Young-diagram inequalities for an SU(4) strip with three sites and two octagons per cell

For each n ∈ ℤ, the sites aₙ, bₙ and cₙ have four states (colours), P swaps two sites, and

H = Σₙ [P(aₙ, bₙ) + P(bₙ, cₙ₊₁) + P(aₙ, cₙ) + P(cₙ, aₙ₊₂)].

Bound the ground-state energy per cell, e, in exact rationals.

Bounds are rounded outwards (lower ones down, upper ones up), but values after ≈ are rounded to the nearest. The gap and percentages come from the printed bounds.

Averaged over n, let x = ⟨P(aₙ, bₙ) + P(bₙ, cₙ₊₁)⟩/2, y = ⟨P(aₙ, cₙ)⟩ and z = ⟨P(cₙ, aₙ₊₂)⟩, so that e = 2x + y + z. A block here is two groups of sites, with one coupling inside each and one between them. The sum P(A) of all swaps in a group equals Σ(column − row) over the boxes of its Young diagram, which has at most four rows and is written by row lengths. The swaps across are P(A; B) = P(A ∪ B) − P(A) − P(B), and α⊗β → γ gives the diagrams of A, B and A ∪ B. A block's lowest level, averaged over its images under the lattice's symmetries, is a linear inequality on the means, and a linear program combines these.

Single bonds give x ≥ −1, y ≥ −1 and z ≥ −1, so e ≥ −2 − 1 − 1 = −4. Such blocks of three, four, five or six gain nothing in x, y and z alone.

Bring in the uncoupled p = ⟨P(bₙ, cₙ) + P(bₙ, aₙ₊₁)⟩/2, which must cancel in the end:
- P(c₁, b₂, b₃, c₃; a₃) is least for [211]⊗[1] → [2111], at −5 + 2 = −3, so x + y + z + p ≥ −3.
- 2P(b₁, c₁; a₁) − P(b₁, c₁) is least for [11]⊗[1] → [111], at 2(−3 + 1) − (−1) = −3, tied with [2]⊗[1] → [21], so 2x + 2y − p ≥ −3.
Then e = x + (1/3)(x + y + z + p) + (1/3)(2x + 2y − p) + (2/3)z ≥ −1 − 1 − 1 − 2/3 = −11/3 ≈ −3.6667. An optimal point is x = −1, y = −2/3, z = −1, p = −1/3.

Bring in the uncoupled q = ⟨P(bₙ, aₙ₊₃) + P(cₙ, bₙ₊₂)⟩/2 and r = ⟨P(aₙ, aₙ₊₂) + P(cₙ, cₙ₊₂)⟩/2, which must cancel in the end:
- 3P(c₁, b₃, c₃; a₃) − P(c₁, b₃, c₃) is least for [111]⊗[1] → [1111], at 3(−6 + 3) − (−3) = −6, tied with [21]⊗[1] → [211] and [3]⊗[1] → [31], so 3x + 3y + 3z − p − q − r ≥ −6.
- P(a₁, b₁, a₃, b₃, c₃; c₁) is least for [221]⊗[1] → [2211], at −5 + 2 = −3, tied with [311]⊗[1] → [3111], so y + z + p + q + r ≥ −3.
Then e = (5/4)x + (1/4)(3x + 3y + 3z − p − q − r) + (1/4)(y + z + p + q + r) ≥ −5/4 − 3/2 − 3/4 = −7/2 = −3.5. An optimal point is x = −1, y = −1/2, z = −1, p = 0, q = −1, r = −1/2.

All two-group blocks of up to six among nine consecutive sites (ordered a₁, b₁, c₁, a₂, …), with 17 unknowns, give e ≥ −281/82 ≈ −3.4268 from 10 inequalities, a separate certificate that is not printed. The uncoupled p, q and r were picked with hindsight, by trying subsets of the means in this program's certificate.

From above, take products of antisymmetrized blocks. A swap is −1 inside one, and between blocks its mean is the chance of equal colours. Periods of 1, 2, 3 and 4 cells were searched.
- Single sites, repeated every cell: give colour 1 to a₁, colour 2 to b₁ and colour 3 to c₁. Then x = 0, y = 0 and z = 0, so e ≤ 0.
- Pairs, repeated every three cells: antisymmetrize a₁b₁ in colours {1, 2}, c₁a₃ in colours {3, 4}, a₂c₂ in colours {3, 4} and b₂c₃ in colours {1, 2}; give colour 1 to b₃. Then x = (−2×1 + 4×0)/6 = −1/3, y = (2×0 − 1)/3 = −1/3 and z = (−1 + 2×0)/3 = −1/3, so e ≤ −4/3 ≈ −1.3333.
- Up to four sites, repeated every four cells: antisymmetrize a₁b₁c₁c₂ in a singlet, a₂b₂a₃c₃ in a singlet and b₃a₄b₄c₄ in a singlet. Then x = (−6×1 + 2×1/4)/8 = −11/16, y = (−3×1 + 1/4)/4 = −11/16 and z = 1/4, so e ≤ −29/16 = −1.8125.

Numerically, weighted clusters of 8 sites certify e ≥ −3.392 (0.3 s for the best cluster tried), and a matrix-product state of bond dimension 32 certifies e ≤ −2.273 (33 s). The gap between the rational bounds −281/82 (from all two-group blocks) and −29/16 is 1.61, about 49% of the best upper bound's depth below the infinite-temperature energy of 1.

The matrix-product state has x = −0.697, y = −0.885, z = 0.005, p = −0.417, q = 0.289 and r = 0.132 (uncertified).